Where the heavier nuclei go in HeH₅⁶⁺ as a piece of the face-centred cubic lattice

Sites 1–6 are fixed at (0,0,0), (0,2,0), (1,0,1), (1,1,0), (1,2,1) and (2,1,1), in units of 2.2/√2. Arrangement I has He on 1; II has He on 3; III has He on 4; IV has He on 6. The other sites hold protons. An electron in ℝ³ has H = −½Δ − Σ Zᵢ/rᵢ in atomic units, Zᵢ being the 6 charges and rᵢ its distances to them. How do I, II, III and IV rank by the ground energy E, and by E + U with the nuclear repulsion U?

Bounds are rounded outwards (lower ones down, upper ones up). Differences and the percentage come from the printed bounds.

First, each one's point group, its repulsion, and the upper bound from an atomic orbital exp(−Zᵢrᵢ) on the best site:
I (C₁): U = 11/2.2 + 3/√9.68 + 6/√14.52 is in [7.53882, 7.53883]. Site 1 feels the potential 2/2.2 + 1/3.11 + 2/3.81 ≈ 1.76, and gives E ≤ −3.75.
II (C₁): U = 12/2.2 + 3/√9.68 + 5/√14.52 is in [7.73094, 7.73095]. Site 3 feels the potential 3/2.2 + 1/3.11 + 1/3.81 ≈ 1.95, and gives E ≤ −3.94.
III (Cs): U = 14/2.2 + 2/√9.68 + 4/√14.52 is in [8.05618, 8.05619]. Site 4 feels the potential 5/2.2 ≈ 2.27, and gives E ≤ −4.27.
IV (Cs): U = 12/2.2 + 2/√9.68 + 6/√14.52 is in [7.67196, 7.67197]. Site 6 feels the potential 3/2.2 + 2/3.81 ≈ 1.89, and gives E ≤ −3.88.

By Lieb's monotonicity theorem, E can't fall if none of the 15 distances shrinks. No matching of equal nuclei does that for any two of I, II, III and IV.

Write E = −k²/2. Relative to −½Δ + k²/2, each k/rᵢ has the eigenvalue 1/n on the nth shell of Sturmians (hydrogen orbitals with exponent k) about its site. Raising these to 1/(N+1) past shell N can only strengthen the attraction, and dropping them only weaken it, so finite matrices enclose E (Birman–Schwinger). The table has these enclosures, and how many of the 6 pairs they order.
N | I | II | III | IV | by E | by E+U | time
2 | [−6.73, −2.26] | [−6.73, −2.35] | [−6.73, −2.47] | [−6.73, −2.35] | 0 | 0 | 0.2 s
4 | [−4.60, −3.19] | [−4.64, −3.37] | [−4.73, −3.69] | [−4.64, −3.32] | 0 | 0 | 0.2 s
6 | [−4.07, −3.55] | [−4.20, −3.75] | [−4.43, −4.14] | [−4.17, −3.68] | 1 | 0 | 0.8 s
8 | [−3.93, −3.68] | [−4.09, −3.88] | [−4.36, −4.22] | [−4.05, −3.82] | 3 | 0 | 3.3 s

N = 8 leaves open I/II, I/IV, II/IV in E, and I/II, I/III, I/IV, II/III, II/IV, III/IV in E + U. The ground state is invariant under its point group, and the same shells give a floor ρ under the second invariant level. So an invariant Gaussian trial function with variance σ² has Temple's E ≥ ⟨H⟩ − σ²/(ρ − ⟨H⟩).
I: 678 functions (43 s) give E ≤ ⟨H⟩ ≤ −3.819619 and σ² ≤ 0.000113; with ρ = −3.25, E(I) ≥ −3.819619 − 0.000113/0.569619 ≥ −3.81982.
II: 678 functions (43 s) give E ≤ ⟨H⟩ ≤ −4.004650 and σ² ≤ 0.000123; with ρ = −3.23, E(II) ≥ −4.004650 − 0.000123/0.77465 ≥ −4.00481.
III: 390 functions (27 s) give E ≤ ⟨H⟩ ≤ −4.302585 and σ² ≤ 0.000158; with ρ = −3.05, E(III) ≥ −4.302585 − 0.000158/1.252585 ≥ −4.30272.
IV: 390 functions (28 s) give E ≤ ⟨H⟩ ≤ −3.955154 and σ² ≤ 0.000114; with ρ = −3.23, E(IV) ≥ −3.955154 − 0.000114/0.725154 ≥ −3.95532.

With the best bounds above, the differences in E are II − III in [0.29777, 0.29807], IV − II in [0.04933, 0.04966] and I − IV in [0.13533, 0.13571]. So III < II < IV < I. The widest enclosure is 0.042% of the least difference between III and I, 0.482765. The differences in E + U are I − IV in [0.00218, 0.00258], II − I in [0.00691, 0.00730] and III − II in [0.02716, 0.02748]. So IV < I < II < III. IV beats I although its nuclei repel more.